Bounds on the spin states of a linear bridge between two t₂g¹ ions

The cluster has eight orbitals and six electrons, with model parameters in eV:
- ions A and B: orbitals xz, yz and xy at ε = 1.4; U = 4, J = 0.8
- ligand L: orbitals x and y at ε = −6; U = 4, J = 1.2
Each atom has Σ εᵢnᵢ + U Σ nᵢ↑nᵢ↓, plus Kanamori's (U − 5J/2)nᵢnⱼ − 2J Sᵢ·Sⱼ + J(c†ᵢ↑c†ᵢ↓cⱼ↓cⱼ↑ + h.c.) for each pair of its orbitals. The hopping −t Σσ (c†ᵢσ cⱼσ + h.c.) has t = 0.7 for A(xz)–L(x), A(yz)–L(y), B(xz)–L(x) and B(yz)–L(y).

E(S) is this finite model's lowest energy with total spin S, measured from −9.2 eV, the rounded minimum without hopping. Which spin is lowest, and how much of the Hilbert space does a proof need?

Bounds are rounded outwards (lower ones down, upper ones up, after a tiny safety margin that can shift even round values). Unless stated otherwise, differences and percentages come from the printed numbers.

Write n(s) for an atom with n electrons and spin s. The atomic multiplets used below are
- A and B: 1(1/2) at 1.4; 2(1) at 4.4; 2(0) at 6; 3(3/2) at 9; 3(1/2) at 11.4 and 13
- L: 2(1) at −11.6; 2(0) at −9.2 and −6.8; 3(1/2) at −12; 4(0) at −12

Sort the states of spin S into classes by the multiplet on each atom, merging classes that differ by a symmetry of the bond pattern. If a state's parts have lengths xₖ, then ⟨H⟩ ≥ Σ fₖxₖ² − 2Σ τₖₗxₖxₗ, where fₖ is class k's atomic energy and τₖₗ, for l < k, is the norm of the hopping between two classes. So this comparison matrix's lowest eigenvalue bounds E(S) from below. H also conserves the parity of the electron count in each of {A(xz), L(x), B(xz)}, {A(yz), L(y), B(yz)}, A(xy) and B(xy), so each parity sector can have its own matrix, and E(S) is at least the least of their bounds. Numerically a lowest state lies in (even, even, odd, odd) for S = 0 and 1. There the matrix has 29 classes for S = 0 and 34 classes for S = 1, of which the table lists the main ones.

class | A L B | f | τ to earlier rows, S = 0 | τ to earlier rows, S = 1 | x² at the bound, S = 0 | true weight
1 | 1(1/2) 4(0) 1(1/2) | 0 | – | – | 0.760 | 0.768
2 | 2(1) 3(1/2) 1(1/2) | 3 | 1.71 to 1 | 1.71 to 1 | 0.193 | 0.188
3 | 2(0) 3(1/2) 1(1/2) | 4.6 | 0.990 to 1 | 0.990 to 1 | 0.031 | 0.030
4 | 2(1) 2(1) 2(1) | 6.4 | 0.990 to 2 | 1.11 to 2 | 0.004 | 0.004
5 | 2(1) 2(1) 2(0) | 8 | 0.495 to 2, 0.857 to 3 | 0.495 to 2, 0.700 to 3 | 0.002 | 0.002
6 | 3(3/2) 2(1) 1(1/2) | 8 | 1.14 to 2 | 1.14 to 2 | 0.003 | 0.003
7 | 2(1) 2(0) 2(1) | 8.8 | 0.990 to 2 | 0.990 to 2 | 0.002 | 0.002
8 | 2(1) 2(0) 2(0) | 10.4 | no such state | 0.700 to 2, 0.700 to 3 | – | –
9 | 3(1/2) 2(1) 1(1/2) | 10.4 | 0.350 to 2, 1.05 to 3 | 0.700 to 2, 1.05 to 3 | 0.001 | 0.0006
10 | 3(3/2) 2(0) 1(1/2) | 10.4 | no such state | 0.700 to 2 | – | –
11 | 2(1) 2(0) 2(1) | 11.2 | 0.700 to 2 | 0.700 to 2 | 0.0007 | 0.0007
12 | 2(1) 2(0) 2(0) | 12.8 | no such state | 0.495 to 2, 0.495 to 3 | – | –
13 | 3(1/2) 2(0) 1(1/2) | 12.8 | 0.857 to 2, 0.606 to 3 | 0.857 to 2, 0.606 to 3 | 0.001 | 0.001
14 | 3(1/2) 2(0) 1(1/2) | 14.4 | 0.606 to 2, 0.350 to 3 | 0.606 to 2, 0.350 to 3 | 0.0005 | <10⁻⁵
the rest | … | … | … | … | 0.002 | 0.0008

With their entries unrounded, the whole matrices' lowest eigenvalues are at least −1.06420 and −1.11645. Next, keep all states below a cut in f. Alone they give an upper bound. Keeping their coupling to the rest, whose own block is replaced by floors from its comparison matrix, gives a lower bound. For S = 0 the cuts keep 9, 9, 117, 212 and 508 of 1176 states. The last row is a verified diagonalization, and the others took 21 s in all.

method | E(0) | E(1)
classes by charge alone | ≥ −1.31834 | ≥ −1.39995
classes by multiplet | ≥ −1.23195 | ≥ −1.51771
classes by multiplet and parity | ≥ −1.06420 | ≥ −1.27502
cut at 1 eV | [−1.065, 0.001] | [−1.276, 0.001]
cut at 3 eV | [−1.065, 0.001] | [−1.276, 0.001]
cut at 6 eV | [−1.065, −0.926] | [−1.110, −0.926]
cut at 10 eV | [−1.05507, −1.00277] | [−1.05400, −0.99753]
cut at 16 eV | [−1.04344, −1.03366] | [−1.04298, −1.03321]
all states | [−1.043077, −1.043076] | [−1.042548, −1.042547]

For S = 0 the multiplet bound in the sector shown misses the last row's upper end by 0.021124 eV, or 2.0% of |E(0)|, which measures the gain from hopping. Making the true state's couplings between classes all negative accounts for 1% of the unrounded slack; that part is interference around loops of classes. Finer classes needn't help: for S = 1, splitting the charge classes by multiplet lowers the bound. The ground state is a singlet, as the same diagonalization puts the spins not shown at or above 2.487 eV, and the triplet is 0.528 to 0.530 meV higher. Given its upper bound, the rows down to the cut at 16 eV already exclude the other spin shown. Comparing the bounds by multiplet and parity with each other would wrongly favour S = 1.

With every hopping scaled, the bound by multiplet and parity and a Lanczos vector give these brackets.

factor | E(0) | E(1) | width/|E(0)|
0.25 | [−0.07390, −0.07377] | [−0.07421, −0.07376] | 0.18%
0.5 | [−0.2883, −0.2864] | [−0.2928, −0.2864] | 0.66%
1.5 | [−2.236, −2.103] | [−2.979, −2.101] | 6.3%
2 | [−3.845, −3.356] | [−5.109, −3.352] | 15%